Bazley's matrices for the lowest Dᵉ state of two particles of masses 3 and 1 around a charge 6

In the continuum, with a fixed nucleus, in units of 1/6 bohr and 36 hartree,
H = p₁²/6 + p₂²/2 − 1/r₁ − 1/r₂ + 1/(6r₁₂).
Bound E, the bottom of the spectrum with L = 2 and even parity.

Final and intermediate bounds are rounded outwards (lower ones down, upper ones up), with their coefficients rounded in the safe direction. Gaps come from the printed bounds.

1. No repulsion. The lowest Dᵉ levels Eₖ are −14/9 (1s3d), −49/32 (1s4d), −38/25 (1s5d) and −109/72 (1s6d), with the continuum at −3/2, so E ≥ −1.55556. The radial functions, before normalizing, are
1s of particle 1: e^(−3r); 3d of particle 2: r²e^(−r/3); 4d of particle 2: (12r² − r³)e^(−r/4); 5d of particle 2: (525r² − 70r³ + 2r⁴)e^(−r/5).

2. The matrix B of r₁₂. With x < y the two radii, r₁₂'s Legendre series contains (x²/(3y) + y)P₀. Call the radial integrals Dₖ. For example, particle 1's 1s cloud, spherically averaged, lies at a mean distance r + 1/(9r) − (1/(9r) + 1/6)e^(−6r) from a point at radius r.
B₁₁ = D₀ ≈ 10.5123
B₁₂ = D₀ ≈ −3.38031
B₂₂ = D₀ ≈ 21.0069
B₁₃ = D₀ ≈ −1.32573
B₂₃ = D₀ ≈ −6.17343
B₃₃ = D₀ ≈ 34.5044

3. Projecting the repulsion. On any span of these states, 1/(6r₁₂) ≥ B⁻¹/6 by Cauchy–Schwarz, while states outside it keep at least the next bare level. With 1s3d alone, B₁₁ ≤ 10.513 gives E ≥ min(−14/9 + 1/(6·10.513), −49/32) ≥ −1.53971.
For more states, let M = 6B + diag(1/(Eₖ − e)). By Sylvester's law of inertia, the projected operator has as many levels below e as there are Eₖ < e, less the number of M's negative pivots. Each M below comes from the rounded B, and its pivots have the same signs with the exact B.
With 1s4d added, at e = −1.53929, above one bare level, M ≈ [1.5942, −20.28186; −20.28186, 250.4195] has pivots 1.59, −7.61. So E ≥ −1.53929.
With 1s5d added, at e = −1.53916, above one bare level, M ≈ [2.0817, −20.28186, −7.95438; −20.28186, 252.4637, −37.04058; −7.95438, −37.04058, 259.2185] has pivots 2.08, 54.9, −10.3. So E ≥ −1.53916.
Likewise, at e = −1.52224, above two bare levels, M ≈ [33.0578, −20.28186, −7.95438; −20.28186, 15.0536, −37.04058; −7.95438, −37.04058, 653.4550] has pivots 33.1, 2.61, −21.7, so the second Dᵉ level is at least −1.52224.

4. A trial state. Couple the orbitals e^(−11r) (s) and r²e^(−r) (d), which have ⟨p²⟩ = 121 and 1, and ⟨1/r⟩ = 11 and 1/3.
The first has the potential 1/r − (1/r + 11)e^(−22r), which over the second's radial density (8r⁶/45)e^(−2r) gives F⁰ ≈ 1/3 − 0.00000011 − 0.00000031 ≈ 0.333333.
Multiplying the exponents by t gives ⟨H⟩ ≤ 20.66667t² − 11.27777t, whose minimum at t ≈ 0.2728 proves E ≤ −1.53856.

Result: −1.53916 ≤ E ≤ −1.53856. Relative to the trial energy's rise above step 1, 0.017, the gaps are 6.8% (one state), 4.3% (two states) and 3.5% (three states). Removing the outer particle within this sector takes between 1.388 and 1.410 hartrees.

Second case. With a fixed nucleus, in units of 1/10 bohr and 100 hartree,
H = p₁²/6 + p₂²/2 − 1/r₁ − 1/r₂ + 1/(10r₁₂).

1. No repulsion. The lowest Dᵉ levels Eₖ are −14/9 (1s3d), −49/32 (1s4d), −38/25 (1s5d) and −109/72 (1s6d), with the continuum at −3/2, so E ≥ −1.555556. The radial functions, before normalizing, are
1s of particle 1: e^(−3r); 3d of particle 2: r²e^(−r/3); 4d of particle 2: (12r² − r³)e^(−r/4); 5d of particle 2: (525r² − 70r³ + 2r⁴)e^(−r/5).

2. The matrix B of r₁₂. Call the radial integrals Dₖ. For example, particle 1's 1s cloud, spherically averaged, lies at a mean distance r + 1/(9r) − (1/(9r) + 1/6)e^(−6r) from a point at radius r.
B₁₁ = D₀ ≈ 10.51235
B₁₂ = D₀ ≈ −3.380309
B₂₂ = D₀ ≈ 21.00694
B₁₃ = D₀ ≈ −1.325726
B₂₃ = D₀ ≈ −6.173428
B₃₃ = D₀ ≈ 34.50444

3. Projecting the repulsion. On any span of these states, 1/(10r₁₂) ≥ B⁻¹/10 by Cauchy–Schwarz, while states outside it keep at least the next bare level. With 1s3d alone, B₁₁ ≤ 10.513 gives E ≥ min(−14/9 + 1/(10·10.513), −49/32) ≥ −1.546044.
For more states, let M = 10B + diag(1/(Eₖ − e)).
With 1s4d added, at e = −1.545659, above one bare level, M ≈ [4.07824, −33.803090; −33.803090, 279.47047] has pivots 4.08, −0.71. So E ≥ −1.545659.
With 1s5d added, at e = −1.545545, above one bare level, M ≈ [5.22894, −33.803090, −13.257260; −33.803090, 280.02393, −61.734280; −13.257260, −61.734280, 384.19100] has pivots 5.23, 61.5, −2.88. So E ≥ −1.545545.
Likewise, at e = −1.525848, above two bare levels, M ≈ [71.46203, −33.803090, −13.257260; −33.803090, 24.95278, −61.734280; −13.257260, −61.734280, 516.04303] has pivots 71.5, 8.96, −2.38, so the second Dᵉ level is at least −1.525848.

4. A trial state. Couple the orbitals e^(−10r) (s) and r²e^(−r) (d), which have ⟨p²⟩ = 100 and 1, and ⟨1/r⟩ = 10 and 1/3.
The first has the potential 1/r − (1/r + 10)e^(−20r), which over the second's radial density (8r⁶/45)e^(−2r) gives F⁰ ≈ 1/3 − 0.00000019 − 0.00000051 ≈ 0.333333.
Multiplying the exponents by t gives ⟨H⟩ ≤ 17.16667t² − 10.30000t, whose minimum at t ≈ 0.3000 proves E ≤ −1.544999.

Result: −1.545545 ≤ E ≤ −1.544999. Relative to the trial energy's rise above step 1, 0.010557, the gaps are 9.9% (one state), 6.3% (two states) and 5.2% (three states). Removing the outer particle within this sector takes between 4.499 and 4.555 hartrees.

Third case. With a fixed nucleus, in units of 1/20 bohr and 400 hartree,
H = p₁²/6 + p₂²/2 − 1/r₁ − 1/r₂ + 1/(20r₁₂).

1. No repulsion. As in the last case.

2. The matrix B of r₁₂. As in the last case.

3. Projecting the repulsion. On any span of these states, 1/(20r₁₂) ≥ B⁻¹/20 by Cauchy–Schwarz, while states outside it keep at least the next bare level. With 1s3d alone, B₁₁ ≤ 10.513 gives E ≥ min(−14/9 + 1/(20·10.513), −49/32) ≥ −1.550800.
For more states, let M = 20B + diag(1/(Eₖ − e)).
With 1s4d added, at e = −1.550570, above one bare level, M ≈ [9.66755, −67.606180; −67.606180, 471.89863] has pivots 9.67, −0.88. So E ≥ −1.550570.
With 1s5d added, at e = −1.550499, above one bare level, M ≈ [12.48392, −67.606180, −26.514520; −67.606180, 472.08955, −123.468560; −26.514520, −123.468560, 722.87676] has pivots 12.5, 106, −6.45. So E ≥ −1.550499.
Likewise, at e = −1.528559, above two bare levels, M ≈ [173.20524, −67.606180, −26.514520; −67.606180, 48.52973, −123.468560; −26.514520, −123.468560, 806.92488] has pivots 173, 22.1, −5.90, so the second Dᵉ level is at least −1.528559.

4. A trial state. Couple the orbitals e^(−19r) (s) and r²e^(−2r) (d), which have ⟨p²⟩ = 361 and 4, and ⟨1/r⟩ = 19 and 2/3.
The first has the potential 1/r − (1/r + 19)e^(−38r), which over the second's radial density (1024r⁶/45)e^(−4r) gives F⁰ ≈ 2/3 − 0.00000050 − 0.0000014 ≈ 0.666665.
Multiplying the exponents by t gives ⟨H⟩ ≤ 62.16667t² − 19.63333t, whose minimum at t ≈ 0.1579 proves E ≤ −1.550137.

Result: −1.550499 ≤ E ≤ −1.550137. Relative to the trial energy's rise above step 1, 0.005419, the gaps are 12.2% (one state), 8.0% (two states) and 6.7% (three states). Removing the outer particle within this sector takes between 20.05 and 20.20 hartrees.